Ground-state energy in 11 dimensions of matter with the Gaussian core exp(−4r²)

Identical classical particles lie in 11 dimensions at mean density 1, with the pair energy v(r) = exp(−4r²). Bound e₀, the infimum of the energy per particle e over all periodic configurations, with any cell and any number of particles in it.

Bounds are rounded outwards (lower ones down, upper ones up). Gaps come from the printed bounds, and shares of the slack are rounded so that they add up.

Write v = s + w with s ≥ 0 and ŵ ≥ 0. This Gaussian has v̂(0) = (π/4)^(11/2) = 0.2648, less than v(0) = 1, so take s = v and w = 0. Poisson summation gives
e = b + ½ Σ n s(r) + ½ Σ m ŵ(k),
where n is the mean number of partners at distance r, m ≥ 0 is the Bragg intensity at |k| > 0 (1 for each reciprocal vector of a lattice), and transforms use exp(−2πik·x). Both sums are nonnegative, as in Onsager's argument, so e₀ ≥ b = [ŵ(0) − w(0)]/2 = 0.

The lowest six of 10 crystals, with the nonzero sum taken over all shells and its tail bounded:
crystal | first two r (n) | ½ Σ n s | first two k (m) | e, at most
A₁₁⁺⁴ | 1.433 (132), 1.52 (440) | 0.04159 | 1.396 (132), 1.612 (990) | 0.04159
A₁₁⁺³ | 1.396 (132), 1.612 (990) | 0.04275 | 1.433 (132), 1.52 (440) | 0.04275
D₁₁⁺ | 1.414 (220), 1.658 (1024) | 0.045783 | 1.414 (220), 1.658 (1024) | 0.04579
A₁₁⁺⁶ | 1.357 (132), 1.487 (132) | 0.05605 | 1.345 (132), 1.648 (924) | 0.05605
A₁₁⁺² | 1.345 (132), 1.648 (924) | 0.057065 | 1.357 (132), 1.487 (132) | 0.05707
D₁₁ | 1.328 (220), 1.878 (5302) | 0.09715 | 1.065 (22), 1.506 (220) | 0.09715

The sums can't both be small. For any radial Schwartz function g, Σ n g(r) − Σ m ĝ(k) = ĝ(0) − g(0), so g ≤ s and ĝ ≥ −ŵ give Cohn and Kumar's bound e₀ ≥ b + [ĝ(0) − g(0)]/2. One shell, the same in r and k, satisfies this identity for every cubic in x = πr² times e⁻ˣ if 8x² − 90x + 195 = 0 and n = m = eˣ/((4/11)x − 1). The larger root is x = 8.320, so r = 1.6274 and n = 2028. A cubic can thus gain at most (2028/2)(2.507×10⁻⁵ + 0), which rounds up to 0.0255. With x = πr² and y = πk², the transform takes x, x², x³ times e⁻ˣ to 5.5 − y, 35.75 − 13y + y², 268.125 − 146.25y + 22.5y² − y³ times e⁻ʸ. So
g = (0.0497 + 0.00376x + 0.00534x² − 0.000606x³) e⁻ˣ has
ĝ = (0.09880125 + 0.0154475y − 0.008295y² + 0.000606y³) e⁻ʸ.
Interval arithmetic proves both inequalities for this pair, which gains 0.024550625: e₀ ≥ 0.024.

Optimized polynomials, verified in the same way. Gaps are relative to the upper bound. The shells (uncertified) are the first with a weight over 0.001 in the relaxed optimum, the cheapest n, m ≥ 0 that obey Poisson's formula to that degree. No configuration need have them.
degree | r (n) | k (m) | lower bound | gap | seconds
3 | 1.627 (2028) | 1.627 (2028) | 0.0254 | 39% | 0.05
7 | 1.567 (1186), 2.191 (3.42×10⁴) | 1.567 (1186), 2.191 (3.42×10⁴) | 0.03231 | 22% | 0.06
11 | 1.552 (1038), 2.12 (2.03×10⁴) | 1.553 (1038), 2.119 (2.03×10⁴) | 0.03392 | 18% | 0.07
19 | 1.547 (991), 2.093 (1.65×10⁴) | 1.548 (991), 2.093 (1.65×10⁴) | 0.03446 | 17% | 0.1
31 | 1.547 (986), 2.089 (1.60×10⁴) | 1.547 (986), 2.089 (1.60×10⁴) | 0.03450 | 17% | 0.2
So 0.03450 ≤ e₀ ≤ 0.04159.

On the A₁₁⁺⁴ crystal, the slack n (s − g)/2 or m (ŵ + ĝ)/2 of the last g is shared as 27.0% at r = 1.433, 2.3% at r = 1.52, 19.2% at r = 1.755, 35.4% at k = 1.396, 7.7% at k = 1.612, 3.7% at k = 1.974 and 4.7% farther out.